Seven spin-½ electrons on Haldane's sphere at 2l = 6 with Coulomb repulsion, total spin 5/2

N = 7 spin-½ electrons share the 7 orbitals of one Landau level on a sphere, a finite shell with l = 3. That is the value 2l = N − 1 of the ferromagnetic ν = 1 state. With n_m the number of pairs of angular momentum 2l − m (spin triplets for odd m, singlets otherwise), and Haldane's pseudopotentials V_m as coefficients,
H = 1.0196 n₀ + 0.5302 n₁ + 0.4149 n₂ + 0.3622 n₃ + 0.3336 n₄ + 0.3179 n₅ + 0.3109 n₆.
These are the rounded values for 1/r (in units of e²/εℓ) in the n = 0 Landau level, with r the chord in magnetic lengths ℓ and radius √3. There is no neutralizing background. Bound the lowest energy E with total spin S = 5/2.

Bounds are rounded outwards (lower ones down, upper ones up), and the certificate's constant down. Gaps come from the printed numbers.

The 7 numbers n_m ≥ 0 sum to 21, of which S(S + 1)/2 + 3N(N − 2)/8 = 35/2 are triplets. Spread evenly over the pair states they give 10.139, the mean energy of all 48 states with S = S_z = 5/2. The best S = 5/2 vector in 7 occupation states (10 ms) gives E ≤ 9.494. Gaps to the upper bound are given as shares of the 0.645 gained below that mean.

Minimizing ⟨H⟩ over mean n_m, under conditions that every state obeys, bounds E from below. The rank-k density multipole has the square G_k = 7 + 2 Σ R_k(m) n_m ≥ 0, where the 6j symbol in R_k(m) = 7(−1)^m{3 3 6−m; 3 3 k} makes it a polynomial in x = (6 − m)(7 − m)/24 − 1: R₁ = x, R₂ = (24 x² + x − 8)/15. The spin density gives G′_k = 21 + 2 (Σ_triplet − 3 Σ_singlet) R_k n_m ≥ 0.
With G₁ alone, the minimum 9.097 has n₁ = 70/9, n₂ = 3.5 and n₃ = 175/18, where R₁ ≈ 0.250, −0.167, −0.500 and G₁ = 0.
With G₁ and G₂ alone, the minimum 9.293 has n₁ = 10, n₂ = 3.5, n₃ = 3.5 and n₅ = 4, where R₂ ≈ −0.417, −0.500, −0.167, 0.750 and G₁ = G₂ = 0.
With G₁, …, G₃ alone, the minimum 9.318 has n₁ = 65/6, n₂ = 1, n₃ = 14/3, n₄ = 2.5 and n₅ = 2, where R₃ ≈ −0.500, 0.167, 0.500, 0.167, −0.500 and G₁ = G₂ = G₃ = 0.
With G₁, …, G₄ alone, the minimum 9.321 has n₁ = 395/36, n₂ = 0.25, n₃ = 217/36, n₄ = 25/12, n₅ = 0.5 and n₆ = 7/6, where R₄ ≈ −0.258, 0.490, −0.167, −0.500, 0.167, 1.000 and G₁ = G₂ = G₃ = G₄ = 0.
Each row gives the bound, and the multipole that its minimum violates most (relative to its constant term), both from unrounded n_m.
conditions | E ≥ | gap | worst multipole | time
G_k, k ≤ 1 | 9.097 | 62% | G₂ = −6.2 | <1 ms
G_k, k ≤ 2 | 9.293 | 31% | G₃ = −2.3 | <1 ms
G_k, k ≤ 3 | 9.318 | 27% | G₄ = −0.99 | <1 ms
G_k, k ≤ 4 | 9.321 | 27% | G₅ = −0.74 | <1 ms
G_k, k ≤ 5 | 9.322 | 27% | all ≥ 0 | <1 ms
all G_k, G′_k | 9.322 | 27% | all ≥ 0 | 1 ms
Onsager's choice, subtracting the potential's own multipole expansion, gives 9.320 (gap 27%).

A rounded certificate for the full linear program subtracts
0.2165 G₁ + 0.1202 G₂ + 0.048 G₃ + 0.013 G₄ + 0.002 G₅ − 0.0004 (triplets − 35/2)
from H, leaving the constant −2.80490 and pair energies ≥ 0.57747. So E ≥ 21·0.57747 − 2.80490 ≥ 9.321. The best trial state's excess of 0.173 over that sits, by unrounded values, in G₂ (35%), G₃ (28%), G₁ (21%) and G₄ (13%), with the other 3% in smaller terms. The unrounded certificate, which isn't printed, proves the stronger 9.322.

For cubic O, O†O + OO† has no three-body part, so it constrains the n_m too. Its positivity for O = a†a†a† (T1: 13 blocks up to 2×2, 10 ms) gives 9.461 (gap 5.1%). Adding O = a†a†a (T2: 19 blocks up to 7×7, 50 ms) leaves the bound as it is. In all, 9.461 ≤ E ≤ 9.494, with the lower bound from the run with T1, whose own certificate isn't printed.

The mean n_m at each optimum, and the structure factor from all the unrounded n_m (uncertified):
m | x | spread evenly | linear program | + T1, T2 | best trial
0 | 0.75 | 1.63 | 0.01 | 0.41 | 0.46
1 | 0.25 | 9.17 | 10.92 | 9.97 | 9.82
2 | −0.17 | 1.13 | 0.41 | 1.20 | 1.50
3 | −0.50 | 5.83 | 5.83 | 5.59 | 5.50
4 | −0.75 | 0.63 | 2.08 | 1.48 | 1.25
5 | −0.92 | 2.50 | 0.75 | 1.94 | 2.18
6 | −1.00 | 0.13 | 1.00 | 0.41 | 0.29
G_k/7 for k = 1, …, 6, linear program: 0, 0, 0, 0, 0, 1.08.
+ T1, T2: 0.00, 0.09, 0.13, 0.17, 0.29, 0.61.
Best trial: 0.02, 0.07, 0.14, 0.24, 0.36, 0.50.

The same conditions, spin by spin:
S | E ≥ | E ≤
1/2 | 9.622 | 9.819
3/2 | 9.562 | 9.659
5/2 | 9.461 | 9.494
7/2 | 9.321 | 9.322
So the ground state has S = 7/2.